Blume–Emery–Griffiths model on the close-packed bilayer, with J₁, J₁′, K₁ and D

The infinite close-packed bilayer consists of the integer points (x, y, z) with z = 0 or 1 and x − y ≡ z mod 3, with metric R² = x² + xy + y² + 2z². Each site has a spin S = 0 or ±1, and H = Σ J SᵢSⱼ + Σ K Sᵢ²Sⱼ² + Σ D Sᵢ², counting each pair once, with couplings labelled by symmetry class.

class | R² | example | pairs per site
1 | 3 | (0,0,0) to (1,1,0), Δz = 0 | 3
1′ | 3 | (0,0,0) to (1,0,1), Δz = ±1 | 3/2

Bound the ground-state energy per site, E₀, for (J₁, J₁′, K₁, D) = (4, 1, −1, 4), (3, 2, 2, 1), (3, 1, 1, 1) and (8, −2, 7, 1).

With spatial averages Q = ⟨S²⟩, C = ⟨SᵢSⱼ⟩ and X = ⟨Sᵢ²Sⱼ²⟩, the energy per site is E = 3J₁C₁ + (3/2)J₁′C₁′ + 3K₁X₁ + DQ. An inequality that holds in every state of a small cluster can be averaged over all the cluster's symmetry images. That makes it a linear constraint on these moments in any configuration, periodic or not. Below, a, b, c, … are the values on a cluster's sites, in order, and brackets give the classes of their pairs. Each step adds a constraint that the last optimum violates, and minimizes E again. The steps were picked from a wider search, with the final certificate known.

For (4, 1, −1, 4), E = 4Q + 12C₁ + (3/2)C₁′ − 3X₁. Term by term, E ≥ −33/2 at the moments (Q, C₁, C₁′, X₁) = (0, −1, −1, 1).
On the pair a (0,0,0), b (1,1,0) [in class 1], a² + b² − 2a²b² ≥ 0 in all 3² states, so L₁ = Q − X₁ ≥ 0. It was −1 at the last optimum; now linear programming gives E ≥ −27/2 at (0, −1, −1, 0).
On the sites of L₁, ab + a²b² ≥ 0 in all 3² states, so L₂ = C₁ + X₁ ≥ 0. It was −1; now E ≥ −25/2 at (1, −1, −1, 1).
On the equilateral triangle a (0,0,0), b (1,1,0), c (−1,2,0) [all pairs in class 1], 2a² + 2b² + 2c² + 3ab + 3ac + 3bc − a²b² − a²c² − b²c² ≥ 0 in all 3³ states, so L₃ = 2Q + 3C₁ − X₁ ≥ 0. It was −2; now E ≥ −5 at (1, −1/2, −1, 1/2).
On the sites of L₁, −a² − b² + a²b² ≥ −1 in all 3² states, so L₄ = 1 − 2Q + X₁ ≥ 0. It was −1/2; now E ≥ −9/2 at (1, −1/3, −1, 1).
On (0,0,0), (1,1,0), (1,0,1) [ab in class 1; ac, bc in 1′], a² + b² + ab + ac + bc − a²b² ≥ 0 in all 3³ states, so L₅ = 2Q + C₁ + 2C₁′ − X₁ ≥ 0. It was −4/3; now E ≥ −7/2 at (1, −1/3, −1/3, 1).
The certificate is E + 7/2 = (15/4)L₃ + (3/2)L₄ + (3/4)L₅ + 2(1 − Q), in which no term is negative. From above, a search of periodic cells suggests S = −1 where x + y ≡ 0 mod 2; otherwise S = +1 (4-site cell). Per cell SᵢSⱼ sums to −4 over 12 and −2 over 6 pairs, which matches the optimum, so E₀ = −7/2.
Relative to the ordering energy (a uniformly random configuration’s energy minus this one’s), 4/3 + 7/2 = 29/6, the gap went 269%, 207%, 186%, 31%, 21%, 0, and dropping one constraint reopens it to 155% (L₃), 16% (L₄) or 21% (L₅). For general couplings the multipliers are (4J₁ − J₁′)/4 on L₃, (2J₁ + J₁′ + 6K₁)/2 on L₄, 3J₁′/4 on L₅ and −6K₁ − D on (1 − Q). Varying J₁′ alone, the proof holds for 0 ≤ J₁′ ≤ 16. Below 0 the structure is beaten by S = −1 where x + y + z ≡ 0 mod 2; otherwise S = +1 (4-site cell), with moments (1, −1/3, 1/3, 1). Above 16 it is beaten by S = −1 where z ≡ 0 mod 2; otherwise S = +1 (2-site cell), with moments (1, 1, −1, 1).

For (3, 2, 2, 1), E = Q + 9C₁ + 3C₁′ + 6X₁. With L₁ to L₅, E ≥ −4/3 at (2/3, −1/3, −1/3, 1/3).
On the regular tetrahedron a (2,−1,0), b (0,0,0), c (1,1,0), d (1,0,1), add these lines, whose means follow the arrows:
  2d² + a² + b² + c² → 5Q
  2(ab + ac + bc) → 6C₁
  3(ad + bd + cd) → 9C₁′
Over 3⁴ states the least sum is 0, so L₆ = 5Q + 6C₁ + 9C₁′ ≥ 0. It was −5/3; now E ≥ −7/9 at (2/3, −1/3, −4/27, 1/3).
On the regular tetrahedron a (2,−1,0), b (0,0,0), c (1,1,0), d (1,0,1) [ab, ac, bc in 1; ad, bd, cd in 1′], a² + b² + c² + 2ab + 2ac + ad + 2bc + bd + cd ≥ 0 in all 3⁴ states, so L₇ = Q + 2C₁ + C₁′ ≥ 0. It was −4/27; now E ≥ −3/5 at (3/5, −1/5, −1/5, 1/5).
On the sites of L₃, −a² − b² − c² + a²b² + a²c² + b²c² ≥ −1 in all 3³ states, so L₈ = 1 − 3Q + 3X₁ ≥ 0. It was −1/5; now E ≥ −1/2 at (1/2, −1/6, −1/6, 1/6).
The certificate is E + 1/2 = (9/2)L₂ + (1/8)L₆ + (15/8)L₇ + (1/2)L₈. Take S = −1 at (0,0,0), (0,2,1); S = +1 at (3,0,0), (1,0,1); otherwise S = 0, with periods (2,2,0), (−2,4,0) (8-site cell). Per cell SᵢSⱼ sums to −4 over 24 and −2 over 12 pairs, which matches the optimum, so E₀ = −1/2.
Relative to the ordering energy, 10/3 + 1/2 = 23/6, the gap went 22%, 7.2%, 2.6%, 0, and dropping one constraint reopens it to 22% (L₂), 4.3% (L₆), 7.2% (L₇) or 2.6% (L₈). As X₁ = 1/6 + (3/2)L₂ + (1/8)L₆ − (9/8)L₇ − (1/6)L₈, any configuration within ε of E₀ has 1/6 − (3/5)ε ≤ X₁ ≤ 1/6 + ε.

For (3, 1, 1, 1), E = Q + 9C₁ + (3/2)C₁′ + 3X₁. With L₁ to L₈, E ≥ −4/3 at (2/3, −1/3, 0, 1/3).
The certificate is E + 4/3 = (11/4)L₂ + (13/12)L₃ + (4/3)L₄ + (3/2)L₇. Take S = −1 where y ≡ 0 mod 3; S = +1 for 2; otherwise S = 0 (6-site cell). Per cell SᵢSⱼ sums to −6 over 18 and 0 over 9 pairs, which matches the optimum, so E₀ = −4/3.
Relative to the ordering energy, 2 + 4/3 = 10/3, dropping one constraint reopens the gap to 5.0% (L₂), 65% (L₃) or 6.7% (L₇). Dropping just L₄ costs nothing. For general couplings the multipliers are (12K₁ + 2D − 3J₁′)/4 on L₂, (12J₁ − 9J₁′ − 12K₁ − 2D)/12 on L₃, (3J₁ − 3K₁ − 2D)/3 on L₄ and 3J₁′/2 on L₇. Varying K₁ alone, the proof holds for 1/12 ≤ K₁ ≤ 25/12. Below 1/12 the structure is beaten by S = −1 where x + y ≡ 0 mod 2; otherwise S = +1 (4-site cell), with moments (1, −1/3, −1/3, 1).

For (8, −2, 7, 1), E = Q + 24C₁ − 3C₁′ + 21X₁. With L₁ to L₈, E ≥ −10/3 at (2/3, −1/3, 1, 1/3).
On (0,0,0), (1,0,1) [in class 1′], the integer N = a−b has ⟨N⟩ = 0 and ⟨N²⟩ = 2Q − 2C₁′, so N(N−1) ≥ 0 gives L₉ = Q − C₁′ ≥ 0. It was −1/3; now E ≥ −7/3 at (2/3, −1/3, 2/3, 1/3).
On the sites of L₅, (a+b−2c)(a+b−2c−1) ≥ 0 gives L₁₀ = 3Q + C₁ − 4C₁′ ≥ 0. It was −1; now E ≥ −19/12 at (2/3, −1/3, 5/12, 1/3).
On the sites of L₇, a² + b² + c² + 2ab + 2ac − ad + 2bc − bd − cd ≥ 0 in all 3⁴ states, so L₁₁ = Q + 2C₁ − C₁′ ≥ 0. It was −5/12; now E ≥ −11/18 at (7/18, −1/18, 5/18, 1/18).
On the sites of L₆, add:
  2d² → 2Q
  ab + ac + bc → 3C₁
  −2(ad + bd + cd) → −6C₁′
  a²b² + a²c² + b²c² → 3X₁
Over 3⁴ states the least sum is 0, so L₁₂ = 2Q + 3C₁ − 6C₁′ + 3X₁ ≥ 0. It was −8/9; now E ≥ −1/2 at (1/2, −1/6, 1/6, 1/6).
The certificate is E + 1/2 = (153/8)L₂ + (1/2)L₈ + (9/4)L₁₁ + (1/8)L₁₂. Take S = −1 at (0,0,0), (1,3,1); S = +1 at (1,1,0), (0,2,1); otherwise S = 0, with periods (2,2,0), (−2,4,0) (8-site cell). Per cell SᵢSⱼ sums to −4 over 24 and 2 over 12 pairs, which matches the optimum, so E₀ = −1/2.
Relative to the ordering energy, 10 + 1/2 = 21/2, the gap went 27%, 17%, 10%, 1.1%, 0, and dropping one constraint reopens it to 30% (L₂), 0.95% (L₈), 4.8% (L₁₁) or 1.1% (L₁₂). The simpler choice of S = −1 where y ≡ 0 mod 3; S = +1 for 2; otherwise S = 0 (6-site cell) has moments (2/3, −1/3, 0, 1/3), so the certificate's nonzero term is L₁₂ = 4/3, and it lies (1/8)·(4/3) = 1/6 above the lower bound.

The searches whose results were kept took 0.06 s, with candidate clusters and inequalities already listed.